Stability against breakup of charges (+3, −4, −2, +3) of masses (5, 5, 1.5, 1) in a plane

Four point charges move in a continuous plane, with H = Σ pᵢ²/2mᵢ + Σᵢ<ⱼ qᵢqⱼ/rᵢⱼ and ħ = 1. Particles 1 to 4 have charges +3, −4, −2, +3 and masses 5, 5, 1.5, 1. E is the bottom of the spectrum, at zero total momentum. Labels such as 12 name groups of particles. Is there a bound state, and by how much?

All bounds are rounded outwards (lower ones down, upper ones up). Percentages come from the printed numbers and, except the first trial function's, are rounded down.

By the HVZ theorem the continuum starts at the lowest breakup into two fragments. A trial energy proves binding only against lower bounds on those. A fragment with no attraction counts as 0, and a pair with attraction −g/r and ν = 1/mᵢ + 1/mⱼ has −2g²/ν. Triples are bounded below by a verified local energy (Barta) or by their pairs. Upper bounds come from Gaussians or from their own breakups. Rounded outwards:
12: g = 12, ν = 0.4, energy −720
13: g = 6, ν = 13/15, energy [−83.08, −83.07]
24: g = 12, ν = 1.2, energy −240
34: g = 6, ν = 5/3, energy −43.2
123: [−721.12, −720.00], not shown to be below its pair 12
124: [−744.63, −741.67], at least 3.0% below its pair 12
134: [−83.20, −83.07], not shown to be below its pair 13
234: [−240.41, −240.00], not shown to be below its pair 24

The breakups are:
fragments | their charges | energy
12 + 34 | −1, +1 | −763.2
124 + 3 | +2, −2 | [−744.63, −741.67]
123 + 4 | −3, +3 | [−721.12, −720.00]
13 + 24 | +1, −1 | [−323.08, −323.07]
234 + 1 | −3, +3 | [−240.41, −240.00]
134 + 2 | +4, −4 | [−83.20, −83.07]
14 + 23 | +6, −6 | 0
The lowest is 12 + 34. If the lowest breakup has oppositely charged fragments, their 1/r tail binds them. Here every breakup is of that type. So the system is bound whatever a trial function gives.

A first trial function is exp(−Σ aᵢⱼrᵢⱼ²), with a₁₂ = 1400, a₁₃ = 2.3, a₂₄ = 3.1, a₃₄ = 19 and the rest zero. Its kinetic energy is Σaν ≈ (1400 × 0.4 + 2.3 × 13/15 + 3.1 × 1.2 + 19 × 5/3) ≈ 597. Each ⟨1/r⟩ is √(2π/Ω), where Ω is the pair's resistance in a network of conductances aᵢⱼ: Ω₁₂ = 7.137×10⁻⁴, Ω₁₃ = 0.2016, Ω₁₄ = 0.1944, Ω₂₃ = 0.2016, Ω₂₄ = 0.1942, Ω₃₄ = 0.04921. The potential energy is −12 × 93.83 − 6 × 5.583 + 9 × 5.685 + 8 × 5.583 − 12 × 5.688 − 6 × 11.30 ≈ −1200. The total, about −603, is 21% short of −763.20.

Sums of such Gaussians, with every aᵢⱼ locally optimized as a random search adds terms, under a growing cap on their widths, give in ball arithmetic the upper bounds U. Margins are relative, and rounded down.
Gaussians | U | margin below −763.20 | seconds
1 | −602 | −21.2% | 0.02
3 | −747 | −2.13% | 0.06
8 | −764 | 0.104% | 0.2
20 | −771.63 | 1.10% | 0.7
60 | −774.14 | 1.43% | 1.8
200 | −774.42 | 1.47% | 9.5
With one Gaussian, this search's gain over the function above is lost in the rounding.

U first passes −763.20 with eight Gaussians. The system is bound, by at least 11.2. A separate splitting of H into triples gives E ≥ −790.1, so the binding energy is at most 26.9.

In the last trial state (⟨1/r⟩ is rounded so as to raise the energy, and ⟨r⟩ is uncertified):
pairs | qᵢqⱼ | ⟨1/r⟩ | ⟨r⟩ | ⟨r⟩ of the pair alone
12 | −12 | 118.89 | 0.0169 | 0.0167
13 | −6 | 8.9625 | 0.186 | 0.0722
14 | +9 | 12.739 | 0.153 | –
23 | +8 | 8.6425 | 0.186 | –
24 | −12 | 14.054 | 0.152 | 0.0500
34 | −6 | 13.917 | 0.143 | 0.139